Two qubits with XX coupling, and two modes with bond and transverse coupling

With Pauli matrices X, Y, Z and untruncated oscillators a and b, in units of a's quantum,
H = 0.5(Z₁ + Z₂) − 0.5X₁X₂ + a†a + 0.5b†b + 0.3X₁X₂(a + a†) + 0.4(X₁ − X₂)(b + b†).
Bound the ground energy E from below, by sums of squares and by constraints on the ground state's moments.

Bounds are rounded outwards (lower ones down, upper ones up). Gaps and percentages come from the printed numbers, unless stated otherwise.

H is real and commutes with Z₁Z₂(−1)^(b†b) and the relabelling (2 → 1, 1 → 2, b → −b). A Ritz state with up to 16 quanta gives E ≤ −1.3148725, which is S ≈ 0.197 below the uncoupled level at −1.118. Dropping the squares A†A with A = 0.3X₁X₂ + a and 0.5A†A with A = 0.8(X₁ − X₂) + b leaves −0.73 + 0.5(Z₁ + Z₂) + 0.14X₁X₂, so E ≥ −1.7398, a gap of 2.2 S.

Any other squares A†A may be dropped too, if what remains acts on the qubits alone. Letting A combine a, a†, b, b† and qubit operators of the same symmetry gives −1.3735, closing 86% of that gap. Further terms in A, the best pair first, with the runners-up in brackets:
X₁X₂b and X₁X₂b†: −1.3683, 87% closed (in their place, the pair with Z₁Z₂a would reach about −1.3711 and that with Y₁Y₂a −1.3713).
(X₁b − X₂b) and (X₁b† − X₂b†): −1.3471, 92% closed (in their place, the pair with (i(Y₁Z₂b − Z₁Y₂b)) would reach about −1.3552 and that with Z₁Z₂a −1.3662).
Y₁Y₂a and Y₁Y₂a†: −1.3422, 94% closed (in their place, the pair with X₁X₂a would reach about −1.3424 and that with Z₁Z₂a −1.3466).
(i(Y₁a − Y₂a)) and (i(Y₁a† − Y₂a†)): −1.3275, 97% closed (in their place, the pair with (X₁Z₂a − Z₁X₂a) would reach about −1.3275 and that with X₁X₂a −1.3407).

Pruned and rounded, such a certificate is H = R + Σ Qᵢⱼvᵢ†vⱼ, with Q positive semidefinite and given by its lower triangle:
v = (X₁X₂, i(X₁Y₂ + Y₁X₂), Y₁Y₂, a, a†),
Q = [0.13; −0.056, 0.047; −0.038, 0.041, 0.039; 0.271, −0.026, 0.024, 0.984; 0.029, −0.026, −0.024, 0, 0.016].
v = (X₁ − X₂, i(Y₁ − Y₂), b, b†),
Q = [0.335; −0.153, 0.085; 0.284, −0.083, 0.395; 0.116, −0.083, 0, 0.105].
Expanding reproduces H's terms with oscillators, here up to adjoints and relabelling:
X₁b: 0.284 + 0.116 = 0.4
X₁X₂a: 0.271 + 0.029 = 0.3
a†a: 0.984 + 0.016 = 1
b†b: 0.395 + 0.105 = 0.5
iY₁b: 0.083 − 0.083 = 0
iX₁Y₂a: 0.026 − 0.026 = 0
Y₁Y₂a: 0.024 − 0.024 = 0
What remains is R = −1.224 + 0.17(X₁X₂ + Y₁Y₂ − Z₁Z₂), whose lowest eigenvalue gives E ≥ −1.394. This short version closes 81% of the first gap.

Allowing every A that is linear in the oscillators is the same as minimizing ⟨H⟩ over moments of degree 2 with all ⟨A†A⟩ ≥ 0, and gives −1.3192. An eigenstate also has ⟨[H, O]⟩ = 0, which that optimum violates. Of the most violated cases, these four gain most, with shares from unrounded bounds:
[H, X₁X₂b²] = 0.8(X₁b − X₂b) − X₁X₂b² + i(X₁Y₂b² + Y₁X₂b²) has the mean 0.043. Imposed alone, it closes 5.8% of what is left.
[H, X₁b] = −0.4 + 0.4X₁X₂ − 0.5X₁b + iY₁b has the mean 0.0095. Imposed alone, it closes 5.0% of what is left.
[H, X₁X₂a] = −0.3 − X₁X₂a + i(X₁Y₂a + Y₁X₂a) has the mean 0.015. Imposed alone, it closes 1.9% of what is left.
[H, Z₁Z₂a] = 0.3Y₁Y₂ − Z₁Z₂a − 0.8i(Y₁Z₂ab + Y₁Z₂b†a − Z₁Y₂ab − Z₁Y₂b†a) has the mean 0.014. Imposed alone, it closes 1.5% of what is left.
A ground state has ⟨O†[H, O]⟩ ≥ 0 as well, since O cannot lower its energy. The cases that limit the fourth moments are
O = a²: ⟨0.6X₁X₂a†²a + 2a†²a²⟩ ≤ 0.
O = ab: ⟨0.4(X₁a†b†a − X₂a†b†a) + 0.3X₁X₂a†b†b + 1.5a†b†ab⟩ ≤ 0.
O = b²: ⟨0.8(X₁b†²b − X₂b†²b) + b†²b²⟩ ≤ 0.

In the table O runs over the products whose commutator fits the degree, and ⟨Oᵢ†[H, Oⱼ]⟩ is a positive matrix. A row keeps the bound from a subset of its constraints if that came out higher.
constraints | moments | lower bound | gap/S | time
degree 2: squares | 44 | −1.3192 | 0.022 | 20 ms
and [H, O] | 44 | −1.3168 | 0.0098 | 20 ms
and O†[H, O] | 44 | −1.3168 | 0.0098 | 70 ms
degree 4: squares alone | 189 | −1.3192 | 0.022 | 0.2 s
and O†[H, O] for O = a², ab, b² | 189 | −1.31555 | 0.0034 | 0.1 s
and [H, O] | 189 | −1.31505 | 9.0e-4 | 0.2 s
and O†[H, O] | 189 | −1.3148821* | 4.9e-5 | 0.8 s
*Proved, but the solver was too inaccurate to tell whether these constraints give more.
Squares of degree 4 alone gain nothing, as their quartic terms cannot cancel. The solver's residuals are bounded with the ground state's ‖aᵏψ‖ ≤ 0.3ᵏ and ‖bᵏψ‖ ≤ 1.6ᵏ, which follow from taking those powers for O. Maximizing ⟨H⟩ under the last row's constraints gives E ≤ −1.3148633 with no trial state.

With ⟨H⟩ held below the Ritz bound, the sixth row encloses these moments of the equal mixture of ground states:
moment | first row's optimum (uncertified) | proved
⟨Z₁⟩ | −0.774 | [−0.786, −0.784]
⟨X₁X₂⟩ | −0.045 | [−0.037, −0.031]
⟨X₁b⟩ | −0.496 | [−0.473, −0.467]
⟨X₁X₂a⟩ | −0.149 | [−0.1372, −0.1367]
⟨a²⟩ | 0.045 | [0.0410, 0.0412]
⟨a†a⟩ | 0.027 | [0.0220, 0.0224]
⟨b†b⟩ | 0.577 | [0.526, 0.534]